Certifying the spin gap of the dianion of stilbene in the Hubbard model

The neutral parent is C₁₄H₁₂, with the SMILES C(=Cc1ccccc1)c1ccccc1. Its 14 carbons, numbered in that order, have one π orbital each, and the 15 bonds are 1–2–…–8, 9–10–11–12–13–14, 1–9, 3–8 and 9–14. The Hamiltonian is H = −Σ tᵢⱼhᵢⱼ + U Σ nᵢ↑nᵢ↓, where hᵢⱼ = Σσ (c†ᵢσ cⱼσ + h.c.) hops along a bond. The hopping tᵢⱼ is 1.1 on 1–2, 0.9 on 1–9 and 2–3, and 1 on the other bonds, with U = 1.

For 16 π electrons in this finite lattice model, E(M) is the lowest energy with Sᶻ = M, that is, with total spin at least M. Is the ground state a singlet, and by what margin?

Bounds are rounded outwards (lower ones down, upper ones up). Gaps and percentages come from the rounded numbers.

The Hückel levels are ±2.183, ±2.049, ±1.506, ±1.122, ±1 (twice) and ±0.582, so 16 free electrons close a shell below a gap of 0.418.

Free electrons have −17.72 at M = 0 and −17.30 at M = 1. With the interaction, matrix-product states of bond dimension 200 give E(0) ≤ −13.335 and E(1) ≤ −13.002.

The trial states suggest Δ = E(1) − E(0) ≈ 0.333, but a positive lower bound on Δ needs a lower bound on E(1) above −13.335. We minimize ⟨H⟩ over moments for which ⟨A†B⟩ is a positive semidefinite matrix, and verify the dual solution in interval arithmetic. The sector enters as ⟨A†Z⟩ = 0 for Z = Σnᵢ − 16 and, for M = 1, the total Sᶻ − 1. Moments are averaged over the eight permutations of the atoms that preserve H. Rung 0 draws A and B from 1, cᵢσ, nᵢ, nᵢ↑nᵢ↓, cᵢ↑cᵢ↓ and the spins Sᵢ, and each later rung adds a family, all together with adjoints, spin-rotated images and i ↔ j.

rung | added | moments | seconds | E(0) ≥ | E(1) ≥ | Δ ≥ | Δ ≤
0 | – | 199 and 358 | 0.4 | −15.721 | −15.303 | −1.968 | 2.719
1 | nᵢ↓cᵢ↑ on the 14 atoms | 276 and 512 | 0.6 | −13.698 | −13.332 | 0.003 | 0.696
2 | Sᶻᵢcⱼ↑ + S⁻ᵢcⱼ↓ on the 15 bonds | 537 and 1048 | 2.3 | −13.467 | −13.167 | 0.168 | 0.465
3 | Sᶻᵢcₖ↑ + S⁻ᵢcₖ↓ on the 18 pairs i, k two bonds apart | 1021 and 2100 | 10 | −13.425 | −13.126 | 0.209 | 0.423
4 | c†ᵢσ cⱼσ′ and cᵢσ cⱼσ′ on the 15 bonds | 1290 and 2805 | 25 | −13.423 | −13.124 | 0.211 | 0.421
5 | nᵢcⱼ↑ on the 15 bonds | 1832 and 3913 | 61 | −13.413 | −13.097 | 0.238 | 0.411

Rung 1 is the first to prove Δ > 0, and the last bracket is 52% as wide as the expected gap. So the ground state is a singlet, and these bounds put every other spin at least 0.238 higher. The differences of each rung's two lower bounds, 0.366, 0.300, 0.299, 0.299 and 0.316 from rung 1 on, are only estimates. At rung 3, a rotation-invariant mixture with only ⟨S²⟩ ≥ 2 has 1021 moments and gives E(1) ≥ −13.425, a loss of 0.299.

Some uncertified moments at rung 5, beside the symmetry-averaged trial states', are:

moment | M = 0, optimum | M = 0, trial | M = 1, optimum | M = 1, trial
⟨Sᶻ₁⟩ | 0.000 | 0.000 | 0.091 | 0.091
⟨Sᶻ₃⟩ | 0.000 | 0.000 | 0.031 | 0.021
⟨Sᶻ₄⟩ | 0.000 | 0.000 | 0.099 | 0.106
⟨Sᶻ₅⟩ | 0.000 | 0.000 | 0.061 | 0.063
⟨Sᶻ₆⟩ | 0.000 | 0.000 | 0.058 | 0.049
⟨h₁₂⟩ | 1.106 | 1.059 | 1.340 | 1.346
⟨h₁₉⟩ | 1.132 | 1.167 | 0.952 | 0.956
⟨h₃₄⟩ | 0.965 | 0.947 | 1.075 | 1.092
⟨h₄₅⟩ | 1.403 | 1.436 | 1.163 | 1.139
⟨h₅₆⟩ | 1.176 | 1.174 | 1.223 | 1.244

For other values of U the first rungs give these lower bounds on Δ.

U | E(0) ≤ | E(1) ≤ | difference | rung 1 | rung 2 | rung 3
2 | −9.386 | −9.099 | 0.287 | −0.599 | −0.153 | −0.077
4 | −2.624 | −2.395 | 0.229 | −1.571 | −0.690 | −0.565
8 | 8.073 | 8.199 | 0.126 | −2.421 | −1.138 | −0.939
16 | 25.861 | 25.940 | 0.079 | −2.824 | −1.304 | −1.039